The saturation field of a spin-½ Heisenberg strip with two sites, two triangles and four squares per cell

Each cell n ∈ ℤ has spins aₙ and bₙ of length ½ (ħ = 1), and

H = H₀ − h Sᶻ_total, with H₀ = Σₙ [−aₙ·bₙ − aₙ·aₙ₊₁ − bₙ·bₙ₊₁ + 0.75 (aₙ·bₙ₊₁ + bₙ·aₙ₊₂)].

Bracket h_sat, the least h at which the polarized state is a ground state.

Bounds and percentage ranges are rounded outwards (lower ends down, upper ends up). Excesses come from the printed numbers.

The polarized state has ⟨H₀⟩ = −3 × 1/4 + 2 × 0.75 × 1/4 = −0.375 per cell. A magnon (one spin lowered by a step) of momentum k costs an eigenvalue of h + T, where the Hermitian matrix T has

T_aa = 0.75 − cos k, T_bb = 0.75 − cos k, T_ab = −0.5 + 0.375 e^(ik) + 0.375 e^(−2ik).

With u = cos k, det(h + T) = h² − 2uh + 1.5h − 1.125u³ + 1.75u² − (9/32)u − 11/32. This is h(h − 0.5) at k = 0 and (h + 1.25)(h + 2.25) at k = π. Over all k, the largest root in h occurs at k = 0. Below it a magnon lowers the energy, so h_sat ≥ h₁ = 0.5, where det(h + T) = −1.125(u − 1)(u² − (5/9)u + 7/12).

For each spin let ν = ½ − Sᶻ and β = S⁺. Then, summing the quadratic form over sites, H = const + β†(h + T)β + V, with

V = Σₙ [−ν(aₙ)ν(bₙ) − ν(aₙ)ν(aₙ₊₁) − ν(bₙ)ν(bₙ₊₁) + 0.75 [ν(aₙ)ν(bₙ₊₁) + ν(bₙ)ν(aₙ₊₂)]].

Magnons attract through ν(aₙ)ν(bₙ), ν(aₙ)ν(aₙ₊₁) and ν(bₙ)ν(bₙ₊₁), so h₁ might not suffice.

N magnons that change H₀ by E prove h_sat ≥ −E/N. Each row below limits the span from the first magnon to the last, in sites ordered a₁, b₁, a₂, …, which cramps the larger N.

N | greatest span | states | momentum | mean span | h_sat ≥ | above h₁?
2 | 48 | 96 | 0 | 3.9 | 0.5716 | yes
3 | 24 | 552 | 0 | 7.0 | 0.5830 | yes
4 | 16 | 1120 | 0 | 8.7 | 0.5569 | yes
5 | 12 | 990 | 0 | 8.5 | 0.4838 | no
6 | 12 | 1584 | 0 | 9.4 | 0.4413 | no

The three magnons favour a₁b₁a₂ (9.9%), b₁a₂b₂ (9.9%) and a₁a₂a₃ (4.8%), with the rest spread over other configurations. A matrix-product state of bond dimension 16 has ⟨H₀⟩ ≤ −0.60540 and ⟨Sᶻ⟩ ≥ 0.61731 per cell, which gives h_sat ≥ (−0.375 + 0.60540)/(1 − 0.61731) ≥ 0.6020.

From above, H is the sum of the translates of

K = −(1/2) (a₁·b₁ + a₂·b₂ + a₁·a₂ + a₂·a₃) − b₁·b₂ + (3/4) (a₁·b₂ + b₁·a₃) − h[(1/3) (aᶻ₁ + aᶻ₂ + aᶻ₃) + (1/2) (bᶻ₁ + bᶻ₂)],

whose polarized state lies below all its states with 1, 2, 3 and 4 magnons beyond h ≈ 1.1044, 0.988, 0.723 and 0.268 respectively (no larger number needs more than the highest of these), so h_sat ≤ 1.105. Longer runs of sites, and added terms that cancel between translates, give these upper bounds:

best cluster tried of each length | equal shares | best terms added | excess over 0.6020 | time
a₁…a₃ | 1.105 | 0.803 | 33% | 0.05 s
b₁…a₄ | 0.938 | 0.798 | 33% | 0.06 s
a₁…a₄ | 0.839 | 0.680 | 13% | 0.1 s
b₁…a₅ | 0.840 | 0.677 | 12% | 0.2 s
a₁…a₅ | 0.786 | 0.644 | 7.0% | 2 s

So 0.6020 ≤ h_sat ≤ 0.644, which exceeds h₁ by 20.4 to 28.8%. The lower bound comes from the matrix-product state, and the upper from the row a₁…a₅, by separate certificates that are not printed.

With coupling g on aₙ·bₙ₊₁ + bₙ·aₙ₊₂, and 2, 3 and 4 magnons kept within spans of only 32, 16 and 10 sites, which can understate or hide their binding:

g | h₁ | reached at | from 2 to 4 magnons | best upper bound on b₁…a₅
1.125 | 1.25 | k = 0 | 1.2814 (N = 2) | 1.3831
1.5 | 2 | k = 0 | 2.0086 (N = 2) | 2.1079
2.25 | 3.5 | k = 0 | no clear gain | 3.5793
3 | 5 | k = 0 | no clear gain | 5.0632